Spin-polarized electrons in the n = 0 Landau level at ν = 1/5 with Thomas–Fermi repulsion: bounds in the thermodynamic limit

Spin-polarized electrons are restricted to the n = 0 Landau level of the infinite plane, at filling ν = 1/5. In units of the magnetic length ℓ and e²/ℓ, the potential's Fourier transform is 2πf(q)/q with f = q/(1/2 + q), the level's form factor is F(q) exp(−q²/4) with F = 1, and a uniform background cancels the q = 0 term. Bound e, the least energy per particle of a translation-invariant state.

Bounds are rounded outwards (lower ones down, upper ones up). Gaps come from the printed numbers.

A full level has the exchange energy −X, with X = ½∫ f F² exp(−q²/2) dq ≈ 0.330937 (rounded up), and uniform Hartree–Fock has e₀ = −νX ≈ −0.06619. Fourier components b_G of the local filling add Σ b_G² U(G)/(2ν), where U is the direct minus the exchange potential. These periodic states (the crystals are triangular), averaged over translations, bound e from above. Each shows its first shells with |b_G| > 0.002, with U at the unrounded G, and r collects the other shells and the rounding.
Stripes of wave number 1.35, G ≈ 1.35, 2.70, 4.05: e₀ + (5/2)·[2·0.187²·(−0.147) + 2·0.151²·(−0.090) + 2·0.101²·(−0.034) + r] ≤ −0.104, with r ≈ −0.0002.
Electron crystal, G ≈ 1.20, 2.09, 2.41: e₀ + (5/2)·[6·0.139²·(−0.125) + 6·0.067²·(−0.138) + 6·0.047²·(−0.112) + r] ≤ −0.11617, with r ≈ −0.0003.
Two-electron bubbles, G ≈ 0.85, 1.48, 1.70: e₀ + (5/2)·[6·0.137²·(−0.003) + 6·0.053²·(−0.157) + 6·0.027²·(−0.159) + r] ≤ −0.080, with r ≈ −0.002.
Three-electron bubbles, G ≈ 0.70, 1.20, 1.39: e₀ + (5/2)·[6·0.136²·0.096 + 6·0.050²·(−0.125) + 6·0.023²·(−0.151) + r] ≤ −0.052, with r ≈ −0.003.

The pair projector on relative angular momentum m has the Fourier transform 4π L_m(q²) exp(−q²/2), with Laguerre's L_m. A positive-definite interaction costs at least its Hartree energy less its self-energy, which for that projector is ν − (−1)^m per particle. Pairs with even m don't occur, so their energies can be changed freely, and the others can be lowered. So add any pair energies w_m with w_m ≤ 0 for odd m and P(q) = f F² + 2q Σ w_m L_m(q²) ≥ 0 for q ≥ 0. Then e ≥ −X − (4/5) Σ_even w_m + (6/5) Σ_odd w_m.
With w₀, …, w₂ = −0.295, −0.0365, 0, Σ w_m L_m(x) = −0.3315 + 0.0365 x, at x = q². An exact root count shows P ≥ 0, with a local minimum of 9.7×10⁻⁶ at q ≈ 1.58. So e ≥ −0.330937 + (−4/5)·(−0.295) + (6/5)·(−0.0365) ≥ −0.13874.
With w₀, …, w₆ = −0.3473, −0.0643, −0.0217, −0.0082, −0.0028, −0.0008, 0, Σ w_m L_m(x) = −0.4451 + 0.1475 x − 0.0711 x²/2! + 0.0274 x³/3! − 0.0068 x⁴/4! + 0.0008 x⁵/5!, at x = q². An exact root count shows P ≥ 0, with local minima of 0.00020 at q ≈ 1.24, 0.0025 at q ≈ 2.37 and 0.0077 at q ≈ 3.69. So e ≥ −0.330937 + (−4/5)·(−0.3718) + (6/5)·(−0.0733) ≥ −0.12146.

The table gives nearly the best such bound, with w_m to six places, as more m are used, so its rows are separate certificates that can beat the more coarsely rounded working above. It also describes the dual optimum (uncertified): the rings where P = 0, which carry all its structure factor, and its pairs per particle in each channel, which would be 2/5 without correlations.
m ≤ | e ≥ | gap | first rings, q | pairs, m = 1, 3, … | time
0 | −0.33094 | 430% | – | – | 0.1 s
2 | −0.13874 | 45% | 1.58 | 0 | 0.1 s
4 | −0.12420 | 16% | 1.32, 2.75 | 0, 0 | 0.2 s
6 | −0.12132 | 10% | 1.24, 2.38, 3.71 | 0, 0, 0 | 0.3 s
8 | −0.12087 | 9.4% | 1.22, 2.27, 3.38 | 0, 0, 0, 6×10⁻⁵ | 0.3 s
12 | −0.12087 | 9.4% | 1.22, 2.26, 3.37 | 0, 0, 0, 0.05 | 0.3 s
20 | −0.12075 | 9.2% | 1.21, 2.17, 2.67 | 0, 0, 0, 0.42 | 0.5 s
32 | −0.12074 | 9.1% | 1.20, 2.05, 2.41 | 0, 0, 0, 0.48 | 1 s
So −0.12074 ≤ e ≤ −0.11617, with the lower bound from the row m ≤ 32, whose own certificate isn't printed. Gaps are shares of e₀ − (−0.11617) = 0.04998, and include the trial state's error.

Other fillings, with m ≤ 20:
ν | e ≥ | e ≤ | best state tried
1/6 | −0.10489 | −0.10188 | electron crystal
1/4 | −0.14278 | −0.13503 | electron crystal
1/3 | −0.17542 | −0.16098 | electron crystal
2/5 | −0.19835 | −0.17843 | electron crystal
1/2 | −0.22834 | −0.20201 | electron crystal